Lowest energy at 3 flux quanta per cell in a hexagonal lattice with plane group p31m

A spinless charge in the infinite plane has H = (−i∇ − A)² + V, with

V = 0.3 C₁ + 0.2 C₂ − 0.1 C₃
C₁ = cos x + cos y + cos(x − y)
C₂ = sin(2x − y) − sin(x − 2y) − sin(x + y)
C₃ = cos 2x + cos 2y + cos(2x − 2y)

The coordinates are the phases bᵢ·r of the cell's reciprocal basis, so ∇² = ∂x² + ∂x∂y + ∂y², with energies in units of ħ²b₁²/2m. Reciprocal vectors G = (h, j) have integer entries, and |G|² = h² + hj + j². Lengths are in units of 1/b₁. The field B = curl A is uniform, and B times the cell's area is 2π × 3. Bound the bottom E₀ of the spectrum.

Bounds are rounded outwards (lower ones down, upper ones up) unless marked ≈, and the factors exp(−X/2) and √(1 − exp(−X)) below are rounded up. Percentages come from the printed numbers.

The cell's area is 4π²/√0.75, so B ≈ 0.4134967, and without V the Landau levels are (2n + 1)B. Term by term V ≥ −(0.3×3 + 0.2×3 + 0.1×3) = −1.8, and subdividing the cell proves V ≥ v = −0.796. Hence E₀ ≥ B + v ≥ −0.383. By the diamagnetic inequality, E₀ is also at least its value with no field, which plane waves put above −0.125. To mix the two, let K = (−i∇ − A)² ≥ B and write H = 0.7K + (0.3K + V). The bracket is at least the bottom of −0.3∇² + V, which plane waves put above −0.258. So E₀ ≥ 0.7B − 0.258 ≥ 0.031, better than either.

Let P project on the lowest Landau level. It turns a wave exp(iG·r) into exp(−X/2) times a unitary, with X = |G|²/2B. These are the waves of V and V²:

wave | G² | sum of coefficients' sizes ≤ | X | exp(−X/2) ≤
C₁ | 1 | 3 | 1.21 | 0.547
C₂ | 3 | 3 | 3.628 | 0.164
C₃ | 4 | 3 | 4.837 | 0.090
C₄ = cos(2x − y) + cos(x − 2y) + cos(x + y) | 3 | 3 | 3.628 | 0.164
C₅ = cos(3x − 2y) + cos(3x − y) + cos(2x − 3y) + cos(2x + y) + cos(x − 3y) + cos(x + 2y) | 7 | 6 | 8.46 | 0.015
C₆ = sin(3x − 2y) + sin(3x − y) − sin(2x − 3y) − sin(2x + y) − sin(x − 3y) − sin(x + 2y) | 7 | 6 | 8.46 | 0.015
C₇ = cos 3x + cos 3y + cos(3x − 3y) | 9 | 3 | 10.9 | 0.005
C₈ = cos(4x − 2y) + cos(2x − 4y) + cos(2x + 2y) | 12 | 3 | 14.5 | 0.001
C₉ = sin(4x − 3y) + sin(4x − y) − sin(3x − 4y) − sin(3x + y) − sin(x − 4y) − sin(x + 3y) | 13 | 6 | 15.7 | 0.001
C₁₀ = cos 4x + cos 4y + cos(4x − 4y) | 16 | 3 | 19.3 | 0.001

So ‖PVP‖ ≤ 0.9×0.547 + 0.6×0.164 + 0.3×0.09 = 0.6177. Each wave leaks out of the level with amplitude √(1 − exp(−X)), so the squared coupling to higher levels is at most (0.9×0.838 + 0.6×0.987 + 0.3×0.997)² ≤ 2.708. It's also at most ‖PV²P‖, and
V² = 0.21 + 0.06 C₁ + 0.055 C₃ − 0.01 C₄ − 0.03 C₅ + 0.08 C₆ + 0.01 C₇ − 0.01 C₈ − 0.02 C₉ + 0.005 C₁₀
makes that at most 0.21 + 0.18×0.547 + 0.165×0.09 + 0.03×0.164 + 0.18×0.015 + 0.48×0.015 + 0.03×0.005 + 0.03×0.001 + 0.12×0.001 + 0.015×0.001 ≤ 0.339. The two blocks of H are at least B − 0.6177 ≥ −0.2043 and 3B + v ≥ 0.4444. The 2×2 matrix with that diagonal and squared coupling 0.339 gives E₀ ≥ −0.547, which is no improvement. From above, the level's Gaussian state damps each wave by exp(−X). Centred at (2/3, 4/3)π, where C₁ ≈ −1.50, C₂ ≈ 0 and C₃ ≈ −1.50, it gives E₀ ≤ 0.281.

The unitaries for (1, 0) and (0, 1) commute up to exp(±2πi × 1/3), so they reduce to 3×3 clock and shift matrices, times phases exp(iθ₁) and exp(iθ₂). Now let P keep N levels. At each θ, Ritz's method gives an upper bound. Any E < (2N + 1)B + v is a lower one if no eigenvalue falls below it on subtracting [PV²P − (PVP)²]/[(2N + 1)B + v − E] (Schur). The best state's energy is stationary in θ, so a grid of half-spacing δ misses it by at most ½Σ|V(G)|(|h| + |j|)²δ² ≈ 4.30δ², an allowance that the lower bounds include.

N | (2N + 1)B + v | E₀ ≥ | E₀ ≤ | width/(B − E₀) | allowance for θ | time
1 | 0.44 | −0.059 | 0.141 | 67% | 0.0016 | 1.4 s
2 | 1.27 | 0.061 | 0.138 | 26% | 0.0016 | 0.3 s
4 | 2.93 | 0.105 | 0.131 | 8.7% | 0.00018 | 0.6 s
8 | 6.23 | 0.11388 | 0.11444 | 0.19% | 2.0×10⁻⁵ | 1.2 s
20 | 16.16 | 0.114032 | 0.114053 | 0.0070% | 2.0×10⁻⁵ | 3.4 s

So 0.114032 ≤ E₀ ≤ 0.114053, and the lattice lowers the energy by between 0.299443 and 0.299465. The lowest level's upper bound alone finds 91% of the proved 0.299443. At other fields:

flux quanta | B | E₀ | B − E₀
0 | 0 | [−0.125, −0.124] | [0.124, 0.125]
2 | 0.2757 | [0.014, 0.015] | [0.260, 0.262]
3 | 0.4134967 | [0.114032, 0.114053] | [0.299443, 0.299465]
6 | 0.82699 | [0.463, 0.465] | [0.361, 0.364]